Building Bazley's bound for ¹A′, ³A′ and ³A″ in LiH₂³⁺ (triangle with sides R and 3R/2 at 60°, R = 1.25 bohr)

Two electrons move in the continuum around fixed nuclei: H(1) is a distance R from Li and H(2) is 3R/2 from it, at an angle of 60°, where R = 1.25. In atomic units Ĥ = h₁ + h₂ + 1/r₁₂, with h = −∇²/2 − 1/r_H(1) − 3/r_Li − 1/r_H(2). Energies omit the nuclear repulsion, 3/1.25 + 1/1.654 + 3/1.875 ≈ 4.605. The point group is Cs, with H(1) at (0.88, 0, 0), Li at (−0.29, −0.46, 0) and H(2) at (−0.0179, 1.39, 0). In each of the sectors ¹A′ (totally symmetric), ³A′ and ³A″ (transforming like z), the levels are E₀ ≤ E₁ ≤ …, with each multiplet counted once. Which configurations carry the lower bound on E₀?

Bounds are rounded outwards (lower ones down, upper ones up). Gaps and percentages come from the printed numbers.

The states of h below −0.95 are counted by the eigenvalues above 1 of its Birman–Schwinger kernel. Expanding that in 1518 Sturmians, with a bound on the rest, shows that eigenvalue number 15 is at most 0.955, so there are only 14: 10×a′ + 4×a″. Gaussian orbitals |i⟩ approximate those, and 6×a′ + 2×a″ more, marked °, allow for correlation. Bounds on their residuals prove h ≥ Σ eᵢ|i⟩⟨i| − 0.95(1 − P), where P projects on all 22. These are the main ones used below, with their radius about the centre of charge, their mean inverse distance from each kind of centre (which shows where they sit) and their e:

orbital | √⟨r²⟩ | ⟨1/r_H(1)⟩ | ⟨1/r_Li⟩ | ⟨1/r_H(2)⟩ | e
1a′ | 0.767 | 0.84 | 2.98 | 0.54 | −5.855
2a′ | 1.28 | 1.26 | 0.92 | 0.86 | −2.957
3a′ | 1.49 | 0.85 | 0.79 | 0.83 | −2.459
1a″ | 1.54 | 0.67 | 0.85 | 0.52 | −2.219
4a′ | 2.0 | 0.51 | 0.84 | 0.39 | −1.955
5a′ | 2.0 | 0.57 | 0.66 | 0.84 | −1.616
6a′ | 2.3 | 0.61 | 0.56 | 0.53 | −1.431
2a″ | 2.4 | 0.48 | 0.51 | 0.51 | −1.340
7a′ | 2.8 | 0.49 | 0.47 | 0.43 | −1.292
4a″ | 3.3 | 0.37 | 0.43 | 0.32 | −1.107
10a′ | 4.0 | 0.30 | 0.41 | 0.26 | −0.997
13a′° | 2.1 | 0.81 | 1.24 | 0.63 | −0.421
6a″° | 2.2 | 0.66 | 1.23 | 0.46 | −0.263
16a′° | 2.1 | 0.63 | 2.34 | 0.45 | 0.053

Without repulsion a configuration has its bare energy, the sum of its e. A state with an electron outside P is only known to lie above −5.855 − 0.95 = −6.805, a ceiling on every bound from these orbitals. Bazley's projection restores part of the repulsion: by Cauchy–Schwarz, 1/r₁₂ is at least the operator that is (Q r₁₂ Q)⁻¹ on a set Q of configurations and 0 elsewhere, so that replacement lowers every level. A bound is set either by an eigenvalue of the matrix inside Q or by something left outside. Q starts from the lowest configuration. Each later step adds the lowest one outside if that holds the bound down, and otherwise the one that gains most at that step. The first few give a certificate: with their bare energies D on a diagonal and a rounded matrix M ≥ Q r₁₂ Q, completing squares in D + M⁻¹ − x leaves as many negative ones as there are eigenvalues below x. That is done with the exact M⁻¹ and shown rounded, without terms under 0.0005, and rounding M and x can leave it a little below the table's row for the same configurations. The conclusions use each table's last row, and not these short certificates.

¹A′ has 16·17/2 (a′⊗a′) + 6·7/2 (a″⊗a″) = 157 configurations. From above, 256 correlated Gaussians give −10.0074, which leaves 1.7026 to recover from bare (1a′)².

added to Q | its bare energy | bound set by | E₀ ≥ | recovered
(1a′)² | −5.855 − 5.855 = −11.710 | Q's matrix | −10.352 | 79.8%
1a′ 4a′ | −5.855 − 1.955 = −7.810 | Q's matrix | −10.326 | 81.3%
1a′ 16a′° | −5.855 + 0.053 = −5.802 | Q's matrix | −10.296 | 83.0%
1a′ 10a′ | −5.855 − 0.997 = −6.852 | Q's matrix | −10.273 | 84.4%
1a′ 2a′ | −5.855 − 2.957 = −8.812 | Q's matrix | −10.252 | 85.6%
1a′ 7a′ | −5.855 − 1.292 = −7.147 | Q's matrix | −10.246 | 86.0%
1a′ 13a′° | −5.855 − 0.421 = −6.276 | Q's matrix | −10.236 | 86.6%
all 157 |  | Q's matrix | −10.145 | 91.9%

For the first three, with x = −10.298:

rows of M | rows of M⁻¹, to four decimals | diagonal of D + M⁻¹ − x
0.737  −0.172  −0.132 | 1.4270  0.1739  0.1649 | 0.0150
−0.172  1.730  −0.336 | 0.1739  0.6256  0.1557 | 3.1136
−0.132  −0.336  1.497 | 0.1649  0.1557  0.7175 | 5.2135

The quadratic form is about 5.213(v₃ + 0.032v₁ + 0.030v₂)² + 3.109(v₂ + 0.054v₁)² + 0.0006v₁². Outside Q nothing is below 1a′ 2a′ at −8.812, so E₀ ≥ −10.298, against the table's −10.296.

³A′ has 16·15/2 (a′⊗a′) + 6·5/2 (a″⊗a″) = 135 configurations. From above, 256 correlated Gaussians give −8.1156, which leaves 0.6964 to recover from bare 1a′ 2a′.

added to Q | its bare energy | bound set by | E₀ ≥ | recovered
1a′ 2a′ | −5.855 − 2.957 = −8.812 | 1a′ 3a′ | −8.314 | 71.5%
1a′ 3a′ | −5.855 − 2.459 = −8.314 | Q's matrix | −8.183 | 90.3%
1a′ 5a′ | −5.855 − 1.616 = −7.471 | Q's matrix | −8.177 | 91.2%
1a′ 7a′ | −5.855 − 1.292 = −7.147 | Q's matrix | −8.172 | 91.9%
1a′ 13a′° | −5.855 − 0.421 = −6.276 | Q's matrix | −8.165 | 92.9%
1a′ 6a′ | −5.855 − 1.431 = −7.286 | Q's matrix | −8.160 | 93.6%
2a′ 4a′ | −2.957 − 1.955 = −4.912 | Q's matrix | −8.156 | 94.2%
all 135 |  | Q's matrix | −8.128 | 98.2%

For the first three, with x = −8.178:

rows of M | rows of M⁻¹, to four decimals | diagonal of D + M⁻¹ − x
1.588  −0.097  0.222 | 0.6404  0.0284  −0.0641 | 0.0064
−0.097  1.648  −0.239 | 0.0284  0.6182  0.0669 | 0.4822
0.222  −0.239  2.113 | −0.0641  0.0669  0.4876 | 1.1946

The quadratic form is about 1.195(v₃ − 0.054v₁ + 0.056v₂)² + 0.478(v₂ + 0.067v₁)² + 0.0008v₁². Outside Q nothing is below 1a′ 4a′ at −7.810, so E₀ ≥ −8.178, against the table's −8.177.

³A″ has 16·6 (a′⊗a″) = 96 configurations. From above, 256 correlated Gaussians give −7.3727, which leaves 0.7013 to recover from bare 1a′ 1a″.

added to Q | its bare energy | bound set by | E₀ ≥ | recovered
1a′ 1a″ | −5.855 − 2.219 = −8.074 | Q's matrix | −7.441 | 90.3%
1a′ 4a″ | −5.855 − 1.107 = −6.962 | Q's matrix | −7.430 | 91.8%
1a′ 6a″° | −5.855 − 0.263 = −6.118 | Q's matrix | −7.416 | 93.8%
1a″ 4a′ | −2.219 − 1.955 = −4.174 | Q's matrix | −7.411 | 94.5%
1a′ 2a″ | −5.855 − 1.340 = −7.195 | Q's matrix | −7.408 | 95.0%
1a″ 16a′° | −2.219 + 0.053 = −2.166 | Q's matrix | −7.407 | 95.1%
4a′ 6a″° | −1.955 − 0.263 = −2.218 | Q's matrix | −7.405 | 95.4%
all 96 |  | Q's matrix | −7.387 | 98.0%

For the first three, with x = −7.416:

rows of M | rows of M⁻¹, to four decimals | diagonal of D + M⁻¹ − x
1.580  −0.388  −0.226 | 0.6827  0.1210  0.1406 | 0.0247
−0.388  3.123  −0.804 | 0.1210  0.3835  0.1875 | 0.8375
−0.226  −0.804  1.790 | 0.1406  0.1875  0.6606 | 1.9586

The quadratic form is about 1.959(v₃ + 0.072v₁ + 0.096v₂)² + 0.820(v₂ + 0.131v₁)² + 0.0005v₁². Outside Q nothing is below 1a′ 2a″ at −7.195, so E₀ ≥ −7.416.

Taking out of the full Q every configuration with an orbital of one symmetry lowers the bounds by:

orbitals | ¹A′ | ³A′ | ³A″
a′ | 1.565 (to bare (1a′)²) | 0.684 (to bare 1a′ 2a′) | 0.687 (to bare 1a′ 1a″)
a″ | 0.018 | 0.002 | 0.687 (to bare 1a′ 1a″)

The full bounds took 8.6 s. In the vector that attains each (uncertified), the slack comes from the projected repulsion and from replacing h by e. Those two parts reach from the unrounded bound up to that vector's own true energy, and so need not add up to the gap to the Gaussians' upper bound. That gap is also given relative to the ionization energy (the ion's ground energy, from a separate trial function, less this level's upper bound: −5.854 + 10.007 = 4.153 for ¹A′, −5.854 + 8.115 = 2.261 for ³A′, −5.854 + 7.372 = 1.518 for ³A″).

sector | leading weights | true − projected repulsion | ⟨h₁ + h₂⟩ − bare | gap
¹A′ | (1a′)² 0.978, 1a′ 2a′ 0.010, 1a′ 4a′ 0.0051 | 1.6214 − 1.4780 = 0.1434 | 0.0127 | 0.1376 (3.3%)
³A′ | 1a′ 2a′ 0.975, 1a′ 3a′ 0.0077, 1a′ 5a′ 0.0050 | 0.6617 − 0.6532 = 0.0085 | 0.0075 | 0.0124 (0.55%)
³A″ | 1a′ 1a″ 0.961, 1a′ 4a″ 0.019, 1a′ 2a″ 0.013 | 0.6533 − 0.6404 = 0.0129 | 0.0078 | 0.0143 (0.94%)